A relativistic kinetic energy with a linear-plus-quartic potential in three dimensions

(a) A particle in three dimensions has H = √(p² + M²) + V with M = 0 and V = r⁴ + r/4 (ħ = c = 1). Enclose its lowest energy E₀ with angular momentum ℓ = 3.
(b) As in (a), with V = 2r⁴ + r/4.
(c) As in (a), with V = 9r⁴ + r/4.

Bounds are rounded outwards (lower ones down, upper ones up), and Kato's constant is rounded down. Gaps and percentages come from the rounded numbers as printed.

(a) Writing ψ = r³Yf(r), with Y a spherical harmonic, makes f a radial function in 9 dimensions, on which |p| acts as it does there. As e^(−t|p|) preserves positivity, Barta's |p| ≥ (|p|φ)/φ holds for φ > 0. On the Poisson kernel b(b² + r²)^(−5), and on its integral over b, |p| acts as −∂/∂b.

Kato's inequality has the constant 9π/8 > 7/2 here, so |p| ≥ (7/2)/r. With U = V + (7/2)/r,
  r(U − 14/3) = r⁵ + r²/4 − 14r/3 + 7/2 = (r − 1)²(r³ + 2r² + 3r + 13/6) + (25/12)(r − 4/5)² ≥ 0
so E₀ ≥ 14/3 > 4.66.

φ = (1 + r²)^(−4) gives |p| ≥ 8/(1 + r²). With U = V + 8/(1 + r²),
  (r² + 1)(U − 157/30) = r⁶ + r⁴ + r³/4 − 157r²/30 + r/4 + 83/30 = (r − 1)²(r⁴ + 2r³ + 4r² + 25r/4 + 17/15) + (32/15)(r − 7/8)² ≥ 0
so E₀ ≥ 157/30 > 5.23.

φ = (36/25 + r²)^(−5) gives |p| ≥ (54/5 − 5r²/6)/(36/25 + r²). With U = V + (54/5 − 5r²/6)/(36/25 + r²),
  (25r² + 36)(U − 213/40) = 25r⁶ + 36r⁴ + 25r³/4 − 3695r²/24 + 9r + 783/10 = (r − 1)²(25r⁴ + 50r³ + 111r² + 713r/4 + 6069/568) + (34445/426)(r − 759/830)² ≥ 0
so E₀ ≥ 213/40 > 5.32.

Upper bound. The state f = e^(−a²r²/2) has ⟨H⟩ = 128a/(35√π) + 99/(4a⁴) + 32/(35√π·a). That is least near a = 2.19, and a = 7/3 gives E₀ ≤ 128/(15√π) + 8019/9604 + 96/(245√π) < 5.88.

So 5.32 ≤ E₀ ≤ 5.88, a gap of 9.6% of the height above M + min V (5.83). Numerically (uncertified) E₀ ≈ 5.825. On the same scale the lower bounds 4.66, 5.23 and 5.32 miss it by 20%, 10% and 8.7%, and the upper by 0.94%.

(b) Kato's inequality has the constant 9π/8 > 7/2 here, so |p| ≥ (7/2)/r. With U = V + (7/2)/r,
  r(U − 16/3) = 2r⁵ + r²/4 − 16r/3 + 7/2 = (r − 5/6)²(2r³ + 10r²/3 + 25r/6 + 29567/6144) + (3721/55296)(r − 187/122)² ≥ 0
so E₀ ≥ 16/3 > 5.33.

φ = (1 + r²)^(−4) gives |p| ≥ 8/(1 + r²). With U = V + 8/(1 + r²),
  (r² + 1)(U − 35/6) = 2r⁶ + 2r⁴ + r³/4 − 35r²/6 + r/4 + 13/6 = (r − 5/6)²(2r⁴ + 10377r³/3125 + 3714r²/625 + 981r/125 + 78/25) + 119r⁵/9375 + 457r⁴/2250 ≥ 0
so E₀ ≥ 35/6 > 5.83.

φ = (1 + r²)^(−5) gives |p| ≥ (9 − r²)/(1 + r²). With U = V + (9 − r²)/(1 + r²),
  (r² + 1)(U − 6) = 2r⁶ + 2r⁴ + r³/4 − 7r² + r/4 + 3 = (r − 7/8)²(2r⁴ + 7r³/2 + 211r²/32 + 583r/64 + 7973/2048) + 725r/8192 + 2539/131072 ≥ 0
so E₀ ≥ 6.

Upper bound. The state f = e^(−a²r²/2) has ⟨H⟩ = 128a/(35√π) + 99/(2a⁴) + 32/(35√π·a). That is least near a = 2.51, and a = 5/2 gives E₀ ≤ 64/(7√π) + 792/625 + 64/(175√π) < 6.64.

So 6.00 ≤ E₀ ≤ 6.64, a gap of 9.7% of the height above M + min V (6.63). Numerically (uncertified) E₀ ≈ 6.625. On the same scale the lower bounds 5.33, 5.83 and 6.00 miss it by 20%, 12% and 9.4%, and the upper by 0.23%.

(c) Kato's inequality has the constant 9π/8 > 7/2 here, so |p| ≥ (7/2)/r. With U = V + (7/2)/r,
  r(U − 7) = 9r⁵ + r²/4 − 7r + 7/2 = (r − 2/3)²(9r³ + 12r² + 12r + 39/28) + (200/21)(r − 11/20)² ≥ 0
so E₀ ≥ 7.

φ = (4/9 + r²)^(−4) gives |p| ≥ (16/3)/(4/9 + r²). With U = V + (16/3)/(4/9 + r²),
  (9r² + 4)(U − 47/6) = 81r⁶ + 36r⁴ + 9r³/4 − 141r²/2 + r + 50/3 = r(r − 5/8)²(81r³ + 405r²/4 + 8379r/64 + 16173/128) + (148677/4096)(r − 2/3)² + 339r/8192 + 547/1024 ≥ 0
so E₀ ≥ 47/6 > 7.83.

φ = (16/25 + r²)^(−5) gives |p| ≥ (36/5 − 5r²/4)/(16/25 + r²). With U = V + (36/5 − 5r²/4)/(16/25 + r²),
  (25r² + 16)(U − 8) = 225r⁶ + 144r⁴ + 25r³/4 − 925r²/4 + 4r + 52 = r(r − 5/8)²(225r³ + 1125r²/4 + 26091r/64 + 51965/128) + (479125/4096)(r − 2/3)² + 33929r/24576 + 107/9216 ≥ 0
so E₀ ≥ 8.

Upper bound. The state f = e^(−a²r²/2) has ⟨H⟩ = 128a/(35√π) + 891/(4a⁴) + 32/(35√π·a). That is least near a = 3.38, and a = 7/2 gives E₀ ≤ 64/(5√π) + 3564/2401 + 64/(245√π) < 8.86.

So 8.00 ≤ E₀ ≤ 8.86, a gap of 9.8% of the height above M + min V (8.82). Numerically (uncertified) E₀ ≈ 8.823. On the same scale the lower bounds 7.00, 7.83 and 8.00 miss it by 21%, 11% and 9.3%, and the upper by 0.42%.